Boundary terms in a cluster bound for the t–J model on the dice lattice at n = 8/9

Spin-½ electrons move on an infinite two-dimensional lattice with sites A, B and C in each cell, and the operators c are projected so that no site is doubly occupied. Each cell's bonds, with the far end's cell offset in brackets, are A–B, B–A(1,0), C–A(1,0), B–A(0,1), C–A(0,1), C–A(1,1). Coordination numbers are 6 for A, and 3 for B and C.

  H = Σ_bonds [−t T_ij + J(S_i·S_j − (1/4) n_i n_j)],

with T_ij = Σ_σ (c†_iσ c_jσ + h.c.), n_i = n_i↑ + n_i↓ and S_i the spin at i. Here t = 1 and J = 1.5. There are n = 8/9 electrons per site, or 8/3 per cell, and e is the ground-state energy per site.

Take the cluster B00 C00 A01 B01 A10 B10 A11, with sites numbered 1 to 7 in that order. Sites are named by position, so B10 is site B of cell (1,0). Which equalities between the means of equivalent operators raise its lower bound on e most, starting from equal weights?

Bounds are rounded outwards (lower ones down, upper ones up). Gaps and percentages come from the printed numbers.

Averaging a ground state over the lattice's symmetries keeps its energy and gives equivalent terms equal means. The equivalent sites are B ~ C. So if a cluster operator h has the same total coefficient, for each type of term, as one cell of H − μ Σ n_i, then 3e − (8/3)μ = ⟨h⟩, which is at least the lowest level λ of h over all sectors of particle number and Sᶻ. Each bound has its own best μ, and a cluster's means refer to a mixture of the lowest states of h with the right density. The cluster has the bonds 13 15 23 25 27 34 47 56 67. Equal weights give
  h = −(2/3)(T_13 + T_15 + T_23 + T_25 + T_27 + T_34 + T_47 + T_56 + T_67) + (S_1·S_3 + S_1·S_5 + S_2·S_3 + S_2·S_5 + S_2·S_7 + S_3·S_4 + S_4·S_7 + S_5·S_6 + S_6·S_7) − 0.25(n_1 n_3 + n_1 n_5 + n_2 n_3 + n_2 n_5 + n_2 n_7 + n_3 n_4 + n_4 n_7 + n_5 n_6 + n_6 n_7) − μ[(1/3)(n_3 + n_5 + n_7) + 0.5(n_1 + n_2 + n_4 + n_6)],
and e ≥ −1.8758 at μ ≈ −0.77. The largest sector has 210 states. Some of the means that should agree are (uncertified)
  T_13 0.176, T_23 0.012;
  S_1·S_3 −0.323, S_2·S_3 −0.374;
  n_1 n_3 0.759, n_2 n_3 0.938;
  n_1 0.818, n_2 0.997.

Upper bounds come from trial states. Uncorrelated sites, filled at random, have energy −16/27. A Fermi sea with one fixed spin direction on each site in a tripled cell (a net spin of 0.11 per site, densities that differ by up to 0.85 on equivalent sites) gives e ≤ −1.3311. Separate strips holding 8/9 of the bonds, in matrix-product states of bond dimension 120, give e ≤ −1.4916. Large domains of trial states with densities 1/3 and 1 give e ≤ −1.5050. A gap is the distance from a lower bound to −1.5050, relative to the energy −16/27 + 1.5050 ≈ 0.9124 gained over the uncorrelated sites.

If operators F and G are equivalent in the lattice, a multiple of F − G may be added to h, and the best one forces ⟨F⟩ = ⟨G⟩. Below, operators are averaged over the permutations generated by (3 5)(4 6) and (1 4)(5 7). We write S_ij = ½ c†_i σ c_j + h.c. (σ being the Pauli matrices). For the five types of operator whose means disagree most, among simple ones on up to three orbitals, imposing just the most violated relation gives
  n_2 − n_1, with mean 0.179: e ≥ −1.8639;
  n_2 n_3 − n_1 n_3, with mean 0.179: e ≥ −1.8633;
  n_2 n_3 n_5 − n_1 n_3 n_5, with mean 0.179: e ≥ −1.8632;
  n_2 T_13 − n_1 T_23, with mean 0.164: e ≥ −1.8633;
  T_13 − T_23, with mean 0.164: e ≥ −1.8635.
Each step below makes such trials and keeps the best, reoptimizing all coefficients. An arrow is a translation, and ~ another symmetry.
step | F | G | their sites | ⟨F⟩, ⟨G⟩ before | both after | lower bound | its rise as a share of the starting gap
1 | n_2 n_3 n_5 | n_1 n_3 n_5 | C00 A01 A10 ~ B00 A01 A10 | 0.879, 0.700 | 0.778 | −1.8632 | 3.4%
2 | n_3 S_2·S_5 | n_3 S_1·S_5 | A01 C00 A10 ~ A01 B00 A10 | −0.299, −0.328 | −0.315 | −1.8555 | 2.1%
3 | S_1·S_35 | S_2·S_35 | B00 A01 A10 ~ C00 A01 A10 | −0.011, −0.025 | −0.018 | −1.8544 | 0.3%
4 | S_2·S_3 | S_1·S_3 | C00 A01 ~ B00 A01 | −0.330, −0.337 | −0.334 | −1.8530 | 0.4%
5 | n_2 T_13 | n_1 T_23 | C00 B00 A01 ~ B00 C00 A01 | 0.067, 0.058 | 0.066 | −1.8509 | 0.6%
6 | n_2 S_1·S_3 | n_1 S_2·S_3 | C00 B00 A01 ~ B00 C00 A01 | −0.308, −0.311 | −0.306 | −1.8500 | 0.2%
7 | S_1·S_23 | S_2·S_13 | B00 C00 A01 ~ C00 B00 A01 | −0.023, −0.027 | −0.026 | −1.8489 | 0.3%
8 | n_1 | n_2 | B00 ~ C00 | 0.881, 0.876 | 0.879 | −1.8487 | 0.1%

Steps 1, 2, 3, 5, 6 and 7 bring in operators that h did not contain. Rounded to three decimals, the final certificate, at μ = −0.959, adds to h
  1.5(n_2 n_3 n_5 − n_1 n_3 n_5) + 0.952(n_3 S_2·S_5 − n_3 S_1·S_5) + 1.166(S_1·S_35 − S_2·S_35) + 3.375(S_2·S_3 − S_1·S_3) + 0.735(n_2 T_13 − n_1 T_23) + 2.506(n_2 S_1·S_3 − n_1 S_2·S_3) + 1.52(S_1·S_23 − S_2·S_13) + 0.203(n_1 − n_2).
With 0, 1, 2, … electrons the lowest levels are about 0.00, −1.39, −2.56, −2.80, −2.988, −2.989, −2.988, −2.989. The proved minimum gives e ≥ [−2.9888 − 0.959 × 8/3]/3 ≥ −1.8488. A separate certificate, not shown, has less rounded coefficients, and its own minimum over all particle numbers gives −1.8487.

Optimizing the weights of H's terms imposes 4 relations and gives −1.8533. Whole families add to that:
family | more relations | lower bound | share of that gap closed
+ n_k T_ij | 3 | −1.8484 | 1.4%
+ S_k·S_ij | 3 | −1.8503 | 0.9%
+ n_k n_i n_j | 1 | −1.8506 | 0.8%
+ n_k S_i·S_j | 3 | −1.8515 | 0.5%
+ the families on up to three orbitals together | 10 | −1.8460 | 2.1%
The single families' largest mismatches at the optimized weights are n_2 T_35 0.022 against n_1 T_35 0.008; S_1·S_35 −0.011 against S_2·S_35 −0.024; n_1 n_3 n_5 0.778 against n_2 n_3 n_5 0.774; n_1 S_3·S_5 0.174 against n_2 S_3·S_5 0.172.
The last row took 0.2 s from a warm start, and the eight chosen relations reach 91% of its gain over their starting point.

The gap 0.3410 of the best bound splits among the terms of H by the difference of their uncertified means:
term | coefficient per site | mean in the bound | in the best trial state | part of the gap
T_ij | −2 | 0.120 | 0.060 | 0.120
S_i·S_j | 3 | −0.331 | −0.249 | 0.246
n_i n_j | −0.75 | 0.817 | 0.850 | −0.025

Result: −1.8460 ≤ e ≤ −1.5050, a gap of 37%. The lower bound comes from adding the families on up to three orbitals together, by a separate certificate that is not shown. The best single-domain mean-field energy found, −1.3311, is too high by 0.1739 to 0.5149.